Keeping one direction of a positive remainder for a quartic single well

(a) A particle on the line has H = −d²/dx² + V with V = 2x⁴ − x/2 (ħ²/2m = 1). E₀ is its lowest energy. Compare V with a solvable potential, then improve that bound by the Cauchy–Schwarz inequality.
(b) As in (a), with V = 4x⁴ − x/2.
(c) As in (a), with V = 9x⁴ − x/2.

Bounds are rounded outwards (lower ones down, upper ones up). Percentages come from the rounded numbers as printed.

(a) With the harmonic potential V₀ = 4x², H₀ has levels eₙ = 2(2n + 1). It has φ = e^(−x²) at energy e₀ = 2 and a gap Δ = 4 above it. The remainder P = V − V₀ + 13/5 is nonnegative,
  V − V₀ + 13/5 = 2x⁴ − 4x² − x/2 + 13/5 = 2(x² − 11/10)² + (2/5)(x − 5/8)² + 19/800 ≥ 0
and dropping it gives E₀ ≥ 2 − 13/5 = −3/5.

Keep instead P ≥ |Pφ⟩⟨Pφ|/⟨P⟩ and H₀ ≥ e₀ + Δ(1 − |φ⟩⟨φ|). Their sum exceeds e₀ by at least the lower eigenvalue δ of a 2 × 2 matrix on the span of φ and Pφ, with trace Δ + ⟨P²⟩/⟨P⟩ and determinant Δ⟨P⟩. Averaging over the normalized φ², x is Gaussian with mean 0 and variance 1/4, so ⟨x⟩ = 0, ⟨x²⟩ = 1/4, ⟨x³⟩ = 0, ⟨x⁴⟩ = 3/16, ⟨x⁵⟩ = 0, ⟨x⁶⟩ = 15/64 and ⟨x⁸⟩ = 105/256. Then
  ⟨P⟩ = ⟨2x⁴ − 4x² − x/2 + 13/5⟩ = 3/8 − 1 + 13/5 = 79/40
  ⟨P²⟩ = ⟨4x⁸ − 16x⁶ − 2x⁵ + 132x⁴/5 + 4x³ − 411x²/20 − 13x/5 + 169/25⟩ = 105/64 − 15/4 + 99/20 − 411/80 + 169/25 = 7141/1600
  trace = 4 + (7141/1600)/(79/40) = 19781/3160 and determinant = 79/10
so E₀ ≥ −3/5 + δ = −3/5 + 19781/6320 − √((19781/6320)² − 79/10) > 1.152. From above, φ itself gives E₀ ≤ −3/5 + 79/40 = 11/8 = 1.375.

So 1.152 ≤ E₀ ≤ 1.375, a gap of 15% of the zero-point energy (1.46). Numerically (uncertified) E₀ ≈ 1.3152. On the same scale the lower bounds −0.600 and 1.152 miss it by 131% and 11%, and the upper by 4.1%. The projection recovers 91% of what dropping P lost.

(b) With the harmonic potential V₀ = 25x²/4, H₀ has levels eₙ = (5/2)(2n + 1). It has φ = e^(−5x²/4) at energy e₀ = 5/2 and a gap Δ = 5 above it. The remainder P = V − V₀ + 3 is nonnegative,
  V − V₀ + 3 = 4x⁴ − 25x²/4 − x/2 + 3 = 4(x² − 4/5)² + (3/20)(x − 5/3)² + 7/300 ≥ 0
and dropping it gives E₀ ≥ 5/2 − 3 = −1/2.

Averaging over the normalized φ², x is Gaussian with mean 0 and variance 1/5, so ⟨x⟩ = 0, ⟨x²⟩ = 1/5, ⟨x³⟩ = 0, ⟨x⁴⟩ = 3/25, ⟨x⁵⟩ = 0, ⟨x⁶⟩ = 3/25 and ⟨x⁸⟩ = 21/125. Then
  ⟨P⟩ = ⟨4x⁴ − 25x²/4 − x/2 + 3⟩ = 12/25 − 5/4 + 3 = 223/100
  ⟨P²⟩ = ⟨16x⁸ − 50x⁶ − 4x⁵ + 1009x⁴/16 + 25x³/4 − 149x²/4 − 3x + 9⟩ = 336/125 − 6 + 3027/400 − 149/20 + 9 = 11611/2000
  trace = 5 + (11611/2000)/(223/100) = 33911/4460 and determinant = 223/20
so E₀ ≥ −1/2 + δ = −1/2 + 33911/8920 − √((33911/8920)² − 223/20) > 1.484. From above, φ itself gives E₀ ≤ −1/2 + 223/100 = 173/100 = 1.73.

So 1.484 ≤ E₀ ≤ 1.730, a gap of 14% of the zero-point energy (1.79). Numerically (uncertified) E₀ ≈ 1.6701. On the same scale the lower bounds −0.500 and 1.484 miss it by 121% and 10%, and the upper by 3.3%. The projection recovers 91% of what dropping P lost.

(c) With the harmonic potential V₀ = 9x², H₀ has levels eₙ = 3(2n + 1). It has φ = e^(−3x²/2) at energy e₀ = 3 and a gap Δ = 6 above it. The remainder P = V − V₀ + 14/5 is nonnegative,
  V − V₀ + 14/5 = 9x⁴ − 9x² − x/2 + 14/5 = 9(x² − 11/20)² + (9/10)(x − 5/18)² + 29/3600 ≥ 0
and dropping it gives E₀ ≥ 3 − 14/5 = 1/5.

Averaging over the normalized φ², x is Gaussian with mean 0 and variance 1/6, so ⟨x⟩ = 0, ⟨x²⟩ = 1/6, ⟨x³⟩ = 0, ⟨x⁴⟩ = 1/12, ⟨x⁵⟩ = 0, ⟨x⁶⟩ = 5/72 and ⟨x⁸⟩ = 35/432. Then
  ⟨P⟩ = ⟨9x⁴ − 9x² − x/2 + 14/5⟩ = 3/4 − 3/2 + 14/5 = 41/20
  ⟨P²⟩ = ⟨81x⁸ − 162x⁶ − 9x⁵ + 657x⁴/5 + 9x³ − 1003x²/20 − 14x/5 + 196/25⟩ = 105/16 − 45/4 + 219/20 − 1003/120 + 196/25 = 6893/1200
  trace = 6 + (6893/1200)/(41/20) = 21653/2460 and determinant = 123/10
so E₀ ≥ 1/5 + δ = 1/5 + 21653/4920 − √((21653/4920)² − 123/10) > 1.94. From above, φ itself gives E₀ ≤ 1/5 + 41/20 = 9/4 = 2.25.

So 1.94 ≤ E₀ ≤ 2.25, a gap of 14% of the zero-point energy (2.29). Numerically (uncertified) E₀ ≈ 2.198. On the same scale the lower bounds 0.20 and 1.94 miss it by 87% and 11%, and the upper by 2.3%. The projection recovers 87% of what dropping P lost.